An electron in a layer with a Coulomb-like wall potential, a magnetic field and a Robin wall: local-energy bounds

In effective atomic units, H = −½ d²/dz² − 1/z + ½z² acts in the 1D continuum region 0 < z < 3, with ψ = 0 at z = 0 and ∂ψ/∂z = 0.25ψ at z = 3. A magnetic field B = 1 lies in the plane of the walls, and the momentum along them centres its parabola at z = 0. Bound E, the lowest level, from both sides.

Bounds are rounded outwards (lower ones down, upper ones up). Gaps come from the printed numbers.

Put z = 3x and write ψ = f(x). On 0 < x < 1,
  Hf = [−x f″ − (6 − 81x³)f]/(18x).
The boundary conditions are f(0) = 0 and f′(1) = (3/4)f(1). If f > 0 inside, E lies between the extremes of the local energy e = Hf/f (Barta). For e to stay finite, f needs f″(0) = −6f′(0).

For f = a₀ + a₁x + a₂x² + a₃x³ that means a₀ = 0, 3a₁ + a₂ = 0 and 3a₀ − a₁ − 5a₂ − 9a₃ = 0, so f = 9x − 27x² + 14x³ = x(9 − 27x + 14x²). It has a zero between 0 and 1/2, since f(1/2) = −1/2, and gives no bound.

Degree 6 allows:
  f = x(610 − 1830x + 1695x² − 19x³ − 756x⁴ + 304x⁵) = 610x − 1830x² + 1695x³ − 19x⁴ − 756x⁵ + 304x⁶,
  f′ = 610 − 3660x + 5085x² − 76x³ − 3780x⁴ + 1824x⁵,
  f″ = −3660 + 10170x − 228x² − 15120x³ + 9120x⁴,
  18x·Hf = 810x² − 9942x³ + 64644x⁴ − 152814x⁵ + 135471x⁶ − 1539x⁷ − 61236x⁸ + 24624x⁹,
  e = (270 − 3314x + 21548x² − 50938x³ + 45157x⁴ − 513x⁵ − 20412x⁶ + 8208x⁷)/(3660 − 10980x + 10170x² − 114x³ − 4536x⁴ + 1824x⁵).
Expand both polynomials in x^j(1 − x)^(7 − j):
j | numerator | denominator | ratio
0 | 270 | 3660 | 0.07
1 | −1424 | 14640 | −0.10
2 | 7334 | 21150 | 0.35
3 | 16542 | 14136 | 1.17
4 | 55 | 5208 | 0.01
5 | 770 | 1392 | 0.55
6 | 27 | 174 | 0.16
7 | 6 | 24 | 0.25
The denominators are positive, so f has no other zero and e is a weighted mean of the ratios. Rows 1 and 3, rounded outwards, prove −0.10 ≤ E ≤ 1.18. Subdivision sharpens that to 0.04 ≤ E ≤ 0.51, with e least near x = 0.10.

Degree 9 does better:
  f = x(806 − 2418x + 1854x² + 578x³ + 873x⁴ − 5749x⁵ + 6892x⁶ − 3532x⁷ + 700x⁸) = 806x − 2418x² + 1854x³ + 578x⁴ + 873x⁵ − 5749x⁶ + 6892x⁷ − 3532x⁸ + 700x⁹,
  f′ = 806 − 4836x + 5562x² + 2312x³ + 4365x⁴ − 34494x⁵ + 48244x⁶ − 28256x⁷ + 6300x⁸,
  f″ = −4836 + 11124x + 6936x² + 17460x³ − 172470x⁴ + 289464x⁵ − 197792x⁶ + 50400x⁷,
  18x·Hf = 3384x² − 18060x³ + 44358x⁴ − 28626x⁵ − 104796x⁶ + 203258x⁷ + 41505x⁸ − 469869x⁹ + 558252x¹⁰ − 286092x¹¹ + 56700x¹²,
  e = (3384 − 18060x + 44358x² − 28626x³ − 104796x⁴ + 203258x⁵ + 41505x⁶ − 469869x⁷ + 558252x⁸ − 286092x⁹ + 56700x¹⁰)/(14508 − 43524x + 33372x² + 10404x³ + 15714x⁴ − 103482x⁵ + 124056x⁶ − 63576x⁷ + 12600x⁸).
Expand both polynomials in x^j(1 − x)^(10 − j):
j | numerator | denominator | ratio
0 | 3384 | 14508 | 0.233
1 | 15780 | 101556 | 0.155
2 | 34098 | 294516 | 0.116
3 | 82158 | 451476 | 0.182
4 | 130446 | 413622 | 0.315
5 | 34592 | 250110 | 0.138
6 | 24085 | 105192 | 0.229
7 | 3989 | 30024 | 0.133
8 | 1313 | 5994 | 0.219
9 | 121 | 738 | 0.164
10 | 14 | 72 | 0.194
Rows 2 and 4, rounded outwards, prove 0.115 ≤ E ≤ 0.316. Subdivision sharpens that to 0.165 ≤ E ≤ 0.234, with e least near x = 0.25.

The next level is Δ ≈ 2.19 higher. Polynomials fitted to flatten e about a numerical solution's energy, checked exactly, give:
degree | lower | upper | gap/Δ | seconds
5 | −0.3 | 0.8 | 0.50 | 0.007
7 | 0.14 | 0.27 | 0.059 | 0.01
9 | 0.1764 | 0.1801 | 0.0017 | 0.02
11 | 0.17766 | 0.17864 | 4.5e-4 | 0.02
14 | 0.1781486 | 0.1781530 | 2.0e-6 | 0.03
17 | 0.178150762 | 0.178150833 | 3.2e-8 | 0.04

At E ≈ 0.1782 the eigenfunction's series begins x − 3x² + 2.47x³ − 0.431x⁴ + 3.78x⁵, and f/806 begins x − 3x² + 2.30x³ + 0.717x⁴ + 1.08x⁵. The printed f of degree 9 has ⟨z⟩ ≈ 0.8865, against 0.8841 for the eigenfunction (both uncertified). Its bounds are 0.032 Δ apart, while its mean energy is only 1.4e-5 Δ above E (from unrounded values).

The lowest level of H + gz is concave in g, with slope ⟨z⟩. Local-energy bounds put it above 0.186984 at g = 0.01, above 0.169301 at g = −0.01 and below 0.178151 at g = 0. The two chords give 0.8833 ≤ ⟨z⟩ ≤ 0.8850.